Zero-point energy of SeO₂ with the exact kinetic energy

In SeO₂, let ρ₁ and ρ₂ be the vectors from the central Se to the two O atoms, in units of 1.612 Å, and θ the angle between them. Put uᵢ = 1/|ρᵢ|, zᵢ = 1 − uᵢ and d = cos θ + 0.404. With the commonest isotopes and the centre of mass removed, in cm⁻¹,

H = −0.4056(∇₁² + ∇₂²) − (0.2849∇₁ + 0.2849∇₂)² + V₁ + V₂ + 0.4056(u₁² + u₂²)(50600d² + 600d³) + W,
Vᵢ = 504000zᵢ² − 658000zᵢ³ + 30000000zᵢ⁶,
W = 30000z₁z₂ − 5500(z₁u₁d + z₂u₂d).

The potential was fitted to B3LYP/def2-TZVPP gradients near equilibrium, except for the sixth powers, which were added to keep each Vᵢ above most of its quadratic term. The rounded numbers define H. Bound the lowest of its levels E₀ ≤ E₁ ≤ … with zero angular momentum and no exchange symmetry imposed. All claims are about this model, not about experiment.

Bounds, including any figure marked "at least", are rounded outwards (lower ones down, upper ones up), and the coefficients of inequalities in the safe direction. Gaps and percentages come from the printed bounds.

Three steps lead to a solvable operator below H. The term with the sum of gradients is the central Se atom's kinetic energy, which is nonnegative and is dropped. By Sturm's theorem Vᵢ ≥ 416000zᵢ². And completing squares, 30000z₁z₂ ≥ −15000(z₁² + z₂²) and −5500zᵢuᵢd ≥ −5660zᵢ² − 3300·0.4056uᵢ²d².

At zero angular momentum ψ depends only on the lengths ρᵢ and on c = cos θ, and on ρ₁ρ₂ψ each −∇ᵢ² acts as −∂²/∂ρᵢ² + uᵢ²L², with L² = −∂_c(1 − c²)∂_c. What is left therefore separates, since both bonds see the same angular operator L² + 47300d² + 600d³. Its lowest levels λ are at least 198.04, 594.32 and 988.96, as found in Legendre polynomials with the potential among high degrees replaced by its minimum.

Each bond is then a Kratzer problem k(−∂²/∂ρ² + λu²) + Dz², with levels D(1 − g/n²) for g = D/k and n = v + ½ + √(g + λ + ¼), v = 0, 1, …. For Se–O, k = 0.4056 and D = 416000 − 15000 − 5660 = 395340, so g ≈ 974704 and the lowest has n − √g ≈ 0.600418 and an energy of at least 480.42. Adding the two bonds' energies at the same λ, for quanta (v₁, v₂, angular), gives E₀ ≥ 960.84 from (0, 0, 0), E₁ ≥ 1281.54 from (0, 0, 1), E₂ ≥ 1600.68 from (0, 0, 2) and E₃ ≥ 1759.04 from (0, 1, 0) (200 ms).

That bound on E₀ is 211.7 under the best upper bound below, or 18% of E₀. In the best trial state below (uncertified), the central atom's kinetic energy accounts for 97.9 of it, the lowered stretching curves for 84.0 and the cross terms for 25.3; the other 4.5 is gained by relaxing the state.

Now take ρ₁^1019.2 exp(−1018ρ₁) ρ₂^1019.2 exp(−1018ρ₂) (1 − cos θ)^128(1 + cos θ)^54 times a polynomial in ρ₁, ρ₂ and cos θ. All integrals are rational multiples of its norm (4.3 s). The Ritz energy ε is an upper bound, and with E₁ ≥ 1281.54 and the variance σ², Temple's lower bound is ε − σ²/(1281.54 − ε), provided that the denominator is positive.

degree | functions | ε | σ² | Temple's bound | gap/E₀
0 | 1 | 1177 | 5951 | 1119 | 4.9%
2 | 10 | 1173.0 | 832.6 | 1165.2 | 0.67%
4 | 35 | 1172.58 | 17.17 | 1172.42 | 0.014%
6 | 84 | 1172.5726 | 0.3711 | 1172.5691 | 0.00030%
8 | 165 | 1172.57249 | 0.01710 | 1172.57233 | 1.4×10⁻⁵%
10 | 286 | 1172.57249 | 0.001196 | 1172.57247 | 1.7×10⁻⁶%

So 1172.57247 ≤ E₀ ≤ 1172.57249 for SeO₂. The harmonic frequencies of this H are 1008.10, 971.07 and 373.16, and half their sum, 1176.165, is too high by at least 3.5. The best state has ⟨zᵢ⟩ = 0.00206 and ⟨d⟩ = −0.00067, uncertified.

Gaps and ratios use the printed bounds unless stated. Intermediate decimals and uncertified values are each rounded from full precision. The final lower bound is the row of degree 10.